Order of two Bloch levels at X in a rectangular lattice with plane group pg

A particle in the infinite continuum has H = −∇² + V, with

V = −0.6 C₁ + 0.5 C₂ + 0.4 C₃
C₁ = cos x
C₂ = sin x sin y
C₃ = cos x sin 2y

The coordinates are the phases bᵢ·r of the cell's reciprocal basis, so ∇² = ∂x² + 0.75∂y², with energies in units of ħ²b₁²/2m. Reciprocal vectors G = (h, j) have integer entries, and |G|² = h² + 0.75j².

At Bloch vector k = (1/2, 0), sector A is even under (x, y) → (−x, y + π). Sector B is odd under (−x, y + π). Bound their lowest levels, E_A and E_B, and Δ = E_B − E_A.

Bounds are rounded outwards (lower ones down, upper ones up). Percentages, and bounds on Δ for this V, come from the printed numbers.

Term by term V ≥ −(0.6×1 + 0.5×1 + 0.4×1) = −1.5, and subdividing the cell proves V ≥ v = −1.07.

Sector A has symmetrized waves of kinetic energy 0.25, 1, 1, …, of which nine are needed.

function | kinetic energy t | mean square
f₁ = cos(x/2) | 0.25 | 1/2
f₂ = sin(x/2) sin y | 1 | 1/4
f₃ = cos(3x/2) | 2.25 | 1/2
f₄ = sin(3x/2) sin y | 3 | 1/4
f₅ = cos(x/2) sin 2y | 3.25 | 1/4
f₆ = cos(3x/2) sin 2y | 5.25 | 1/4
f₇ = cos(5x/2) | 6.25 | 1/2
f₈ = sin(5x/2) sin y | 7 | 1/4
f₉ = cos(5x/2) sin 2y | 9.25 | 1/4

C₁f₁ = (1/2) f₁ + (1/2) f₃
C₂f₁ = (1/2) f₂ + (1/2) f₄
C₃f₁ = (1/2) f₅ + (1/2) f₆
Vf₁ = −0.3 f₁ + 0.25 f₂ − 0.3 f₃ + 0.25 f₄ + 0.2 f₅ + 0.2 f₆
C₁f₃ = (1/2) f₁ + (1/2) f₇
C₂f₃ = −(1/2) f₂ + (1/2) f₈
C₃f₃ = (1/2) f₅ + (1/2) f₉
Vf₃ = −0.3 f₁ − 0.25 f₂ + 0.2 f₅ − 0.3 f₇ + 0.25 f₈ + 0.2 f₉

So f₁ has energy θ = 0.25 − 0.3 = −0.05, and squared couplings (after normalization) w₂ = 0.25²/2 = 0.03125, w₃ = 0.3² = 0.09, w₄ = 0.25²/2 = 0.03125, w₅ = 0.2²/2 = 0.02 and w₆ = 0.2²/2 = 0.02. Orthogonal to f₁ and f₃, H ≥ t + v ≥ 1 − 1.07 = −0.07. So E = −0.255 is a lower bound if the Schur complement of H − E on f₁ and f₃ is nonnegative. Each other function lowers that by at most the product of its couplings over t + v − E, which leaves 1/2 × [[a, b], [b, c]], with
a = 0.205 − 0.03125/0.185 − 0.03125/2.185 − 0.02/2.435 − 0.02/4.435 ≥ 0.009
c = 2.505 − 0.03125/0.185 − 0.02/2.435 − 0.09/5.435 − 0.03125/6.185 − 0.02/8.435 ≥ 2.3038
|b| = |−0.3 + 0.03125/0.185 − 0.02/2.435| ≤ 0.1393
As a > 0 and ac ≥ b², E_A ≥ −0.255. From above, f₁ + u f₃ has energy (−0.05 − 0.6 u + 2.25 u²)/(1 + u²), and u = 0.13 gives E_A ≤ −0.088.

Sector B starts at t = 0.25, 1, 1, …, of which nine are needed.

function | t | mean square
g₁ = sin(x/2) | 0.25 | 1/2
g₂ = cos(x/2) sin y | 1 | 1/4
g₃ = sin(3x/2) | 2.25 | 1/2
g₄ = cos(3x/2) sin y | 3 | 1/4
g₅ = sin(x/2) sin 2y | 3.25 | 1/4
g₆ = sin(3x/2) sin 2y | 5.25 | 1/4
g₇ = sin(5x/2) | 6.25 | 1/2
g₈ = cos(5x/2) sin y | 7 | 1/4
g₉ = sin(5x/2) sin 2y | 9.25 | 1/4

C₁g₁ = −(1/2) g₁ + (1/2) g₃
C₂g₁ = (1/2) g₂ − (1/2) g₄
C₃g₁ = −(1/2) g₅ + (1/2) g₆
Vg₁ = 0.3 g₁ + 0.25 g₂ − 0.3 g₃ − 0.25 g₄ − 0.2 g₅ + 0.2 g₆
C₁g₃ = (1/2) g₁ + (1/2) g₇
C₂g₃ = (1/2) g₂ − (1/2) g₈
C₃g₃ = (1/2) g₅ + (1/2) g₉
Vg₃ = −0.3 g₁ + 0.25 g₂ + 0.2 g₅ − 0.3 g₇ − 0.25 g₈ + 0.2 g₉

Here θ = 0.25 + 0.3 = 0.55, and w₂ = 0.25²/2 = 0.03125, w₃ = 0.3² = 0.09, w₄ = 0.25²/2 = 0.03125, w₅ = 0.2²/2 = 0.02 and w₆ = 0.2²/2 = 0.02. Keeping g₁ and g₃, with E = −0.146 below 1 − 1.07:
a = 0.696 − 0.03125/0.076 − 0.03125/2.076 − 0.02/2.326 − 0.02/4.326 ≥ 0.2565
c = 2.396 − 0.03125/0.076 − 0.02/2.326 − 0.09/5.326 − 0.03125/6.076 − 0.02/8.326 ≥ 1.9517
|b| = |−0.3 − 0.03125/0.076 + 0.02/2.326| ≤ 0.7026
As a > 0 and ac ≥ b², E_B ≥ −0.146. From above, g₁ + u g₃ has energy (0.55 − 0.6 u + 2.25 u²)/(1 + u²), and u = 0.17 gives E_B ≤ 0.499.

So far −0.058 ≤ Δ ≤ 0.754, which leaves the order open. Now let P project on a sector's n functions of least kinetic energy, listed above or not. Ritz's upper bound ignores the rest. Schur's lower bound keeps the couplings to them, but lowers V to −1.07 among them. Aronszajn's lowers W = V + 1.07 ≥ 0 to WP(PWP)⁻¹PW, and also bounds the second level, which Temple's inequality needs.

sector | n | Ritz (upper) | Schur | Aronszajn | Temple | (upper − best lower)/splitting | time
A | 1 | −0.05 | −0.29 | −0.25 | no bound | 42% | 3 ms
A | 3 | −0.072 | −0.165 | −0.155 | −0.218 | 17% | 3 ms
A | 8 | −0.1274 | −0.1336 | −0.1333 | −0.1486 | 1.2% | 3 ms
A | 19 | −0.132450 | −0.132472 | −0.132471 | −0.132642 | 0.0044% | 4 ms
A | 43 | −0.13246990 | −0.13246992 | −0.13246992 | −0.13247010 | 4.2×10⁻⁶% | 6 ms
B | 1 | 0.55 | −0.13 | −0.10 | no bound | 136% | 3 ms
B | 3 | 0.43 | 0.27 | 0.29 | −0.97 | 29% | 3 ms
B | 8 | 0.3514 | 0.3431 | 0.3435 | 0.2035 | 1.7% | 4 ms
B | 19 | 0.344579 | 0.344567 | 0.344567 | 0.344001 | 0.0025% | 4 ms
B | 43 | 0.34456803 | 0.34456797 | 0.34456797 | 0.34456378 | 1.3×10⁻⁵% | 6 ms

Hence 0.47703787 ≤ Δ ≤ 0.47703795, and A is lower. Among all the levels at this k (uncertified), E_A is band 1 and E_B is band 2.

First-order perturbation theory gives Δ = 0.6. Second order gives −0.05 − 0.03125/0.75 − 0.09/2 − 0.03125/2.75 − 0.02/3 − 0.02/5 ≈ −0.1587 for A, which is provably too low, by about 5.5% of |Δ|. For B it gives 0.55 − 0.03125/0.75 − 0.09/2 − 0.03125/2.75 − 0.02/3 − 0.02/5 ≈ 0.4413, which is provably too high, by about 20% of |Δ|.

With λV in place of V, second order predicts Δ ≈ 0.6 λ.

λ | predicted | certified Δ
−1 | −0.600 | [−0.478, −0.477]
0.25 | 0.150 | [0.148, 0.149]
0.5 | 0.300 | [0.288, 0.289]
1 | 0.600 | [0.477, 0.478]
2 | 1.20 | [0.451, 0.452]
4 | 2.40 | [0.277, 0.278]